Counting the bound states of the well e^(−r) + 30e^(−4r)

In the continuum in three dimensions, H = −∇² + V(r) (ħ = 1, mass ½), with V(r) = −50(e^(−r) + 30e^(−4r)). For E = 0, −100 and −400, limit the number N(ℓ) of levels below E with angular momentum ℓ, and the total Σ(2ℓ + 1)N(ℓ).

Limits and their constants are rounded outwards to the digits shown (lower ones down, upper ones up), before being turned into whole counts. The tables' limits and the percentages come from the printed numbers.

In t = ln r, N(ℓ) counts the levels of −d²/dt² − q below −λ², where λ = ℓ + ½ and q = r²(E − V). At E = 0, q = 50r²(1 + 30e^(−3r))e^(−r), which peaks at r ≈ 0.57. As q ≤ 59.04 ≤ 8.5², only ℓ ≤ 7 can count (Hardy). Each nodal interval needs its own share of ∫q₊^p dt, where q₊ = max(q, 0) (Bargmann for p = 1, otherwise Glaser–Martin–Grosse–Thirring):
∫q₊ dt = 575/4 = 143.75, times 1/2, gives N ≤ 71.88/λ
∫q₊² dt = 726195/128 ≈ 5673.4, times 3/16, gives N ≤ 1064/λ³
∫q₊⁴ dt ≈ 1.2949×10⁷, times 945/8192, gives N ≤ 1494000/λ⁷
∫√q₊ dt ≈ 27.158, times 2/π, gives N ≤ 17.29, as V is monotonic (Calogero–Cohn)
Solvable wells in t, with y ∝ r^b, give both limits. Pöschl and Teller's c + Ay/(1 + y)² has ⌈(√(A + b²/4) − 2√(λ² − c))/b − ½⌉ levels. A negative count means none. Interval arithmetic proves:
(a) Aimed at ℓ = 5, y = (r/0.57)^(3/2) allows q ≥ −7.46 + 252y/(1 + y)², so N ≥ ⌈10.094 − 4√(λ² + 7.46)/3⌉.
(b) Aimed at ℓ = 0, y = (r/0.6)^(3/2) allows q ≥ −3.19 + 216y/(1 + y)², so N ≥ ⌈9.310 − 4√(λ² + 3.19)/3⌉.
(c) Aimed at ℓ = 5, y = (r/0.57)^(5/2) allows q ≤ 23.08 + 152y/(1 + y)², so N ≤ ⌈4.457 − 4√(λ² − 23.08)/5⌉ for λ² > 23.08.
(d) Aimed at ℓ = 0, y = (r/0.7)^(3/2) allows q ≤ 260y/(1 + y)², so N ≤ ⌈10.262 − 4λ/3⌉.
The table has the three integral limits that depend on λ, which are to be rounded down, and the lettered ones, which are to be rounded up. Then come the range that all the limits prove, Calogero and Cohn's included, and the true N from a validated node count.
ℓ | p=1 | p=2 | p=4 | (a) | (b) | (c) | (d) | proved | N
0 | 143.8 | 8520 | 192000000 | 6.39 | 6.83 | none | 9.60 | 7–10 | 8
1 | 47.92 | 316 | 87500 | 5.93 | 6.20 | none | 8.27 | 7–9 | 8
2 | 28.8 | 68.1 | 2450 | 5.15 | 5.21 | none | 6.93 | 6–7 | 7
3 | 20.6 | 24.9 | 233 | 4.17 | 4.07 | none | 5.60 | 5–6 | 5
4 | 15.98 | 11.7 | 39.99 | 3.07 | 2.85 | none | 4.27 | 4–5 | 4
5 | 13.1 | 6.40 | 9.82 | 1.90 | 1.59 | 2.32 | 2.93 | 2–3 | 3
6 | 11.1 | 3.88 | 3.05 | 0.69 | 0.32 | 0.96 | 1.60 | 1 | 1
7 | 9.59 | 2.53 | 1.12 | −0.55 | −0.97 | −0.15 | 0.27 | 0 | 0
The total, 184, is bracketed by 7 + 21 + 30 + 35 + 36 + 22 + 13 = 164 and 10 + 27 + 35 + 42 + 45 + 33 + 13 = 205. For ℓ ≤ 7, Bargmann alone allows 1120, and all the integrals 491. Numerically, as λ rises from ½, N drops at λ ≈ 1.5337, 2.5337, 3.4159, 4.2056, 4.8861, 5.5683, 6.3751 and 7.2503. These have Σλ ≈ 35.7687 and Σλ³ ≈ 1063.64, which are 50% and 99.97% of their Lieb–Thirring limits, 71.88 and 1064.

At E = −100, q = 50r²(−2 + e^(−r) + 30e^(−4r)), which peaks at r ≈ 0.39 and vanishes at 0.745. As q ≤ 37.89 ≤ 6.5², only ℓ ≤ 5 can count. The integrals are about 55.626, 1475.5, 1495500 and 13.219, so N ≤ 27.82/λ, 276.7/λ³, 172600/λ⁷ and 8.42.
Morse's c + A(2y − y²) has ⌈(√A − √(λ² − c))/|b| − ½⌉ levels.
(a) Aimed at ℓ = 4, y = r/0.39 allows q ≥ −16.6 + 54(2y − y²), so N ≥ ⌈6.848 − √(λ² + 16.6)⌉.
(b) Aimed at ℓ = 0, y = (r/0.41)^(5/4) allows q ≥ −2.84 + 39(2y − y²), so N ≥ ⌈4.495 − 4√(λ² + 2.84)/5⌉.
(c) Aimed at ℓ = 4, y = (r/0.36)³ allows q ≤ 9.95 + 120y/(1 + y)², so N ≤ ⌈3.186 − 2√(λ² − 9.95)/3⌉ for λ² > 9.95.
(d) Aimed at ℓ = 0, y = (r/0.34)² allows q ≤ 0.01 + 160y/(1 + y)², so N ≤ ⌈5.845 − √(λ² − 0.01)⌉.
ℓ | p=1 | p=2 | p=4 | (a) | (b) | (c) | (d) | proved | N
0 | 55.7 | 2220 | 22100000 | 2.74 | 3.08 | none | 5.36 | 4–6 | 4
1 | 18.6 | 81.99 | 10200 | 2.50 | 2.69 | none | 4.35 | 3–5 | 3
2 | 11.2 | 17.8 | 283 | 2.06 | 2.08 | none | 3.35 | 3–4 | 3
3 | 7.95 | 6.46 | 26.9 | 1.47 | 1.38 | 2.18 | 2.35 | 2–3 | 2
4 | 6.19 | 3.04 | 4.62 | 0.77 | 0.65 | 1.05 | 1.35 | 1–2 | 1
5 | 5.06 | 1.67 | 1.14 | 0.003 | −0.11 | 0.19 | 0.35 | 1 | 1
The total, 62, is bracketed by 4 + 9 + 15 + 14 + 9 + 11 = 62 and 6 + 15 + 20 + 21 + 18 + 11 = 91.

At E = −400, q = 50r²(−8 + e^(−r) + 30e^(−4r)), which peaks at r ≈ 0.21 and vanishes at 0.353. As q ≤ 12.72 ≤ 4.5², only ℓ ≤ 3 can count. The integrals are about 16.2023, 141.53, 15970 and 6.8261, so N ≤ 8.102/λ, 26.54/λ³, 1843/λ⁷ and 4.35.
(a) Aimed at ℓ = 2, y = (r/0.21)^(5/4) allows q ≥ −3.71 + 16(2y − y²), so N ≥ ⌈2.700 − 4√(λ² + 3.71)/5⌉.
(b) Aimed at ℓ = 0, y = (r/0.21)^(3/2) allows q ≥ −0.44 + 12(2y − y²), so N ≥ ⌈1.809 − 2√(λ² + 0.44)/3⌉.
(c) Aimed at ℓ = 2, y = (r/0.2)³ allows q ≤ 2.25 + 44y/(1 + y)², so N ≤ ⌈1.767 − 2√(λ² − 2.25)/3⌉ for λ² > 2.25.
(d) Aimed at ℓ = 0, y = (r/0.17)^(5/2) allows q ≤ 0.14 + 60y/(1 + y)², so N ≤ ⌈2.639 − 4√(λ² − 0.14)/5⌉.
ℓ | p=1 | p=2 | p=4 | (a) | (b) | (c) | (d) | proved | N
0 | 16.3 | 213 | 236000 | 1.10 | 1.25 | none | 2.38 | 2–3 | 2
1 | 5.41 | 7.87 | 108 | 0.74 | 0.71 | none | 1.48 | 1–2 | 1
2 | 3.25 | 1.70 | 3.02 | 0.17 | 0.08 | 0.44 | 0.67 | 1 | 1
3 | 2.32 | 0.62 | 0.29 | −0.50 | −0.57 | −0.34 | −0.14 | 0 | 0
The total, 10, is bracketed by 2 + 3 + 5 = 10 and 3 + 6 + 5 = 14.